The magnetization curve of a spin-(3/2, ½, ½) Heisenberg strip with three sites, one triangle and one pendant spin per cell

Each cell n ∈ ℤ has spins aₙ, bₙ and cₙ of lengths 3/2, ½ and ½ (ħ = 1), and

H = H₀ − h Sᶻ_total, with H₀ = Σₙ [2 aₙ·bₙ + aₙ·cₙ + cₙ·aₙ₊₁ + aₙ·aₙ₊₁].

Bound M, the ground state's Sᶻ per cell, for h ≥ 0.

Bounds on energies, M and h are rounded outwards (lower ones down, upper ones up). Widths come from the printed bounds.

Let e(h) be the ground-state energy per cell. At h = 6, the translates of

K = 2 a₁·b₁ + a₁·c₁ + c₁·a₂ + a₁·a₂ − 3.75 aᶻ₁ − 2.25 aᶻ₂ − 6 bᶻ₁ − 6 cᶻ₁

add up to H. The lowest sectors of K begin at −10.506 for total Sᶻ = 1 (12 states), −11.3144 for 2 (8), −11.098 for 3 (4) and −9.75 for 4 (1). So e(6) ≥ −11.315.

Below, L ≤ e comes in the same way from clusters of up to seven spins, with the best added operator that cancels between translates. These are separate certificates, which are not printed, and L(6) = −11.018 improves on the bound from K. A matrix-product state with ⟨H₀⟩ ≤ ε and magnetization m (both rounded safely) gives e ≤ U = ε − hm, rounded up. Reversing all spins shows that M ≥ 0 for h > 0. A ground state at h is a trial state at h′, so (h′ − h)M ≤ U(h) − L(h′), and the best h′ on each side gives the last column. A cluster certificate proves M = 2.5 for h > 8.542.

h | ε | m | U | L | proved M
0 | −5.1054 | 0 | −5.1054 | −5.295 | within ±0.58
0.75 | −5.0165 | 0.5 | −5.3915 | −5.585 | 0.12 to 0.70
1.5 | −4.9235 | 0.565 | −5.771 | −5.971 | 0.31 to 0.86
2.25 | −4.5789 | 0.7493 | −6.2648 | −6.434 | 0.45 to 1.05
3 | −4.0879 | 0.9362 | −6.8965 | −7.052 | 0.61 to 1.24
3.75 | −3.439 | 1.1284 | −7.6705 | −7.828 | 0.82 to 1.44
4.5 | −2.6365 | 1.3229 | −8.5895 | −8.748 | 1.02 to 1.62
5.25 | −1.6808 | 1.5189 | −9.655 | −9.817 | 1.21 to 1.81
6 | −0.572 | 1.716 | −10.868 | −11.018 | 1.41 to 2.00
6.75 | 0.6955 | 1.9148 | −12.2294 | −12.37 | 1.61 to 2.17
7.5 | 2.1355 | 2.1169 | −13.7412 | −13.859 | 1.82 to 2.32
8.25 | 3.8159 | 2.33 | −15.4066 | −15.476 | 2.06 to 2.46
9 | 5.25 | 2.5 | −17.25 | −17.25 | 2.5

The trial magnetization rises at every step of this grid until it saturates.

At h = 4.5, the rows 3 and 6 give (−7.052 + 8.5895)/1.5 ≤ M ≤ (−8.5895 + 11.018)/1.5. That interval depends on the cluster (a run of sites in the order a₁, b₁, c₁, a₂, …) as follows. The row a₁…a₂ beats the −11.315 of K on the same cluster, because K has only simple weights and no other added operator.

best of up to three clusters of each length, by the sum of both L | L(3) | L(6) | M(4.5) | width, as a part of saturation | time
a₁…a₂ | −7.601 | −11.289 | 0.65 to 1.80 | 46% | 0.2 s
a₁…b₂ | −7.538 | −11.283 | 0.70 to 1.80 | 44% | 0.3 s
a₁…c₂ | −7.533 | −11.283 | 0.70 to 1.80 | 44% | 0.5 s
a₁…a₃ | −7.052 | −11.018 | 1.02 to 1.62 | 24% | 5 s

The rounded table can't prove an exactly flat plateau, but it limits how wide one can be. A state of magnetization M has ⟨H₀⟩ ≥ L + hM for every row of the first table. To be a ground state it must lie at or below every trial energy, which is possible only between the fields listed here for chosen values of M.

M | ⟨H₀⟩ ≥ | lowest h | highest h
1/2 | −5.21 | 0 | (−4.5789 + 5.21)/(0.7493 − 0.5) ≤ 2.54
3/2 | −1.942 | (−1.942 + 3.439)/(1.5 − 1.1284) ≥ 4.02 | (−0.572 + 1.942)/(1.716 − 1.5) ≤ 6.35